An electron in a layer with a magnetic field: Temple and Lehmann bounds

In effective atomic units, H = −½ d²/dz² + 0.03125z² acts in the 1D continuum region 0 < z < 6, with ψ = 0 on both walls. A magnetic field B = 0.25 lies in the plane of the walls, and the momentum along them centres its parabola at z = 0. Enclose E, the second level.

Bounds, including intermediate ones, are rounded outwards (lower ones down, upper ones up). Gaps and percentages come from the printed numbers.

If E < ρ ≤ E₃, the third level, then (H − E)(H − ρ) ≥ 0. That gives Temple's E ≥ ⟨H⟩ − variance/(ρ − ⟨H⟩) whenever ⟨H⟩ < ρ. Since 0.03125z² ≥ 0, and the third level without it is at least 1.233, E₃ ≥ 1.233. Rounding down, take ρ = 1.23.

Put z = 6x and write ψ = f(x). On 0 < x < 1,
  Hf = [−f″ + 81x² f]/72.
The measure is dx, and f needs f(0) = 0 and f(1) = 0. The first four basis functions are
  f₁ = x − x²,  Hf₁ = 1/36 + (9/8)x³ − (9/8)x⁴
  f₂ = x² − x³,  Hf₂ = −1/36 + (1/12)x + (9/8)x⁴ − (9/8)x⁵
  f₃ = x³ − x⁴,  Hf₃ = −(1/12)x + (1/6)x² + (9/8)x⁵ − (9/8)x⁶
  f₄ = x⁴ − x⁵,  Hf₄ = −(1/6)x² + (5/18)x³ + (9/8)x⁶ − (9/8)x⁷
i, j | ⟨fᵢ, fⱼ⟩ | ⟨fᵢ, Hfⱼ⟩ | ⟨Hfᵢ, Hfⱼ⟩
1, 1 | 1/30 | 29/1890 | 6473/725760
1, 2 | 1/60 | 109/12096 | 1349/207360
2, 2 | 1/105 | 191/30240 | 2279/399168
1, 3 | 1/105 | 59/10080 | 1433/285120
2, 3 | 1/168 | 13/2880 | 9451/1995840
3, 3 | 1/252 | 4/1155 | 36853/8648640
1, 4 | 1/168 | 7/1728 | 15877/3991680
2, 4 | 1/252 | 277/83160 | 5905/1482624
3, 4 | 1/360 | 299/110880 | 899/235872
4, 4 | 1/495 | 2845/1297296 | 93113/25945920

The 2×2 secular equation 48384ε² − 68640ε + 19157 = 0 has roots 0.38191 and 1.0368 (rounded up), so E ≤ 1.0368. Lehmann's vector, which maximizes the Temple bound, is near
  f = f₁ + f₂ = x − x³,
  Hf = (1/12)x + (9/8)x³ − (9/8)x⁵,
with ⟨H⟩ = 25/48 ≈ 0.5208 and variance 0.09150. Subtracting 0.09150/0.7092 ≈ 0.1290 gives E ≥ 0.391.
The 3×3 secular equation 152064ε³ − 491136ε² + 440396ε − 105025 = 0 has roots 0.38190, 0.95586 and 1.8921 (rounded up), so E ≤ 0.95586. Lehmann's vector is near
  f = f₁ − 5f₂ + 3f₃ = x − 6x² + 8x³ − 3x⁴,
  Hf = 1/6 − (2/3)x + ½x² + (9/8)x³ − (27/4)x⁴ + 9x⁵ − (27/8)x⁶,
with ⟨H⟩ = 1553/2112 ≈ 0.735 and variance 0.1440. Subtracting 0.1440/0.495 ≈ 0.291 gives E ≥ 0.444.
The 4×4 secular equation ε⁴ − 6.383644ε³ + 12.90446ε² − 9.519963ε + 2.076285 ≈ 0 has roots 0.37679, 0.93255, 1.8106 and 3.2639 (rounded up), so E ≤ 0.93255. Lehmann's vector is near
  f = f₁ − 8f₃ + 6f₄ = x − x² − 8x³ + 14x⁴ − 6x⁵,
  Hf = 1/36 + (2/3)x − (7/3)x² + (67/24)x³ − (9/8)x⁴ − 9x⁵ + (63/4)x⁶ − (27/4)x⁷,
with ⟨H⟩ = 25997/26832 ≈ 0.969 and variance 0.04819. Subtracting 0.04819/0.261 ≈ 0.185 gives E ≥ 0.784.

More polynomials close the gap, which is given relative to Δ = E₃ − E ≈ 0.702:
functions | Ritz upper | Temple with Ritz's vector | Lehmann lower | gap/Δ | seconds
2 | 1.04 | −0.15 | 0.39 | 0.93 | 0.002
3 | 0.96 | 0.15 | 0.44 | 0.74 | 0.004
4 | 0.94 | 0.59 | 0.80 | 0.20 | 0.004
5 | 0.917 | 0.887 | 0.906 | 0.016 | 0.005
7 | 0.91607 | 0.91509 | 0.91572 | 5.0e-4 | 0.01
9 | 0.916056 | 0.916020 | 0.916044 | 1.7e-5 | 0.01
12 | 0.9160549113 | 0.9160549065 | 0.9160549100 | 1.9e-9 | 0.02

The lower bound that each floor gives, with four functions (the last is min Hψ/ψ for a polynomial with two nodes):
floor | ρ | Lehmann
potential's minimum | 1.233 | 0.805
local energy | 1.618 | 0.900
At ρ = 1.23, raising the lower bound from 0.80 to 0.9160549100 closes 83% of the 4-function gap.

Local-energy bounds on the same level as the outer wall moves:
outer wall's z | lower | upper
4.2 | 1.29850 | 1.29851
5.4 | 0.97656 | 0.97657
6 | 0.91605 | 0.91606
7.8 | 0.87575 | 0.87576